Ground state of 14 particles with the Riesz repulsion 1/r² on an oblate spheroid

14 identical classical particles lie on the spheroid ρ² + (z/0.25)² = 1 (ρ is the distance from the z axis). Each of the 91 pairs adds v = 1/r², with r the straight-line distance. Enclose the lowest energy E₀ over all configurations.

Bounds, including the cost of any other n, are rounded outwards (lower ones down, upper ones up). Gaps come from the printed bounds.

The tangent in r² at r = 1.47 gives v ≥ 0.92554 − 0.21416r² (rounded outwards). All points lie in a ball of squared radius 1, so Σ_pairs r² ≤ 196, and E₀ ≥ 42.2. A regular 14-gon at ρ = 1 has the distances 0.445, 0.868, 1.247, 1.564, 1.802, 1.95, 2. Unrounded, they give v = 5.05, 1.33, 0.643, 0.409, 0.308, 0.263, 0.250, so E₀ ≤ 113.8.

The best of 600 numerical descents (point group Cs), with its particles grouped by place on the meridian, and with distances and energies from the unrounded positions:
particles | ρ | z | azimuths φ (°) | nearest r | Σv within
1 | 0.271 | 0.241 | 131 | 0.711 | 0
11 | 1 | −0.004 to 0.01 | 0 33 66 99 131 164 197 229 263 295 327 | 0.55 to 0.57 | 55.038
2 | 0.374 | −0.232 | 21 242 | 0.682 | 2.031
Pairs between rows add 11.092 (1 with 2), 3.953 (1 with 3), 23.537 (2 with 3). The total, verified and rounded up, gives E₀ ≤ 95.66.

Let K(x, x′) = Σ_m K_m(s, s′) cos m(φ − φ′), s being the place on the meridian. If each K_m is a positive semidefinite form in a few functions of s, then Σ_ij K, with i = j included, is a sum of squares. Subtracting it and sharing the one-body terms among the pairs gives E₀ ≥ 91 min [v − 2K(x, x′) + W(x) + W(x′)] with W = −K(x, x)/13. With functions adapted to the trial configuration above, a semidefinite program picks K at sampled positions, and the minimum is then bounded rigorously on small cells that cover all positions. Its dual, the relaxed optimum, is a pair distribution that no configuration need have. The table gives its (uncertified) particle count and mean z in zones cut midway between the rows above, omitting zones with under 0.01 and merging neighbours whose means nearly coincide. Gaps are relative to 14a|v′(a)| = 89.3, with a = 0.560 the median nearest distance.
functions for m = 0, 1, … | relaxed optimum | lower bound | gap | seconds
3 1 1 1 | 13.99 at ≈0, 0.01 at −0.23 | 72.4 | 26% | 5.1
4 3 1 1 1 1 | 0.99 at 0.24, 11.9 at ≈0, 1.11 at −0.24 | 87.51 | 9.1% | 5.6
6 5 3 3 1 1 1 1 | 1.45 at 0.23, 11.11 at ≈0, 1.44 at −0.24 | 94.05 | 1.8% | 6.7
8 7 5 5 3 3 3 2 1 1 1 | 1.7 at 0.23, 10.6 at ≈0, 1.7 at −0.23 | 95.26 | 0.45% | 11
12 9 9 7 7 5 5 4 3 3 2 2 1 1 1 | 1.67 at 0.23, 10.65 at ≈0, 1.68 at −0.23 | 95.30 | 0.40% | 20

A harmonic costs nothing on a thin ring where its own sum vanishes. On the trial's largest row, the unrounded angles give Σ_ij cos m(φ − φ′) = 3×10⁻⁶, 0.01, 0.005, 5×10⁻⁵, 0.0003, 0.0007, 0.0003, 0.03, 0.11, 0.0001, 120.53, 0.001, 0.24, 0.1 for m = 1 to 14. Of the best kernel's gap of 0.36 (with shares from unrounded values), 47% is the trial's Σ_ij K, led by m = 0 (19%), m = 3 (14%) and m = 1 (11%). Passing from sampled positions to whole cells loses 18%, and the rest is pairs above the minimum.

The number n of particles with |z| < 0.25 cos(7π/32) ≈ 0.193 is 11 in the trial and 10.65 in the best kernel's relaxed optimum. Once n is fixed, pairs with two, one or no particles there can have separate minima. For n = 11 a new kernel gives 55 × 1.06539 + 33 × 1.04664 + 3 × 0.7783 ≥ 95.47. One more kernel is made for n = 0 to 10 together and one for n = 12 to 14 together (91 s in all), and each n takes the best bound from any kernel, the earlier ones included:
n | E, at least
0 to 8 | 98.57
9 | 97.15
10 | 95.71
11 | 95.47
12 | 96.53
13 | 98.41
14 | 99.98
Every ground state thus has n = 11, and any other n costs at least 0.05 more. In all, 95.47 ≤ E₀ ≤ 95.66, a gap of 0.21% against the tangent's 60%.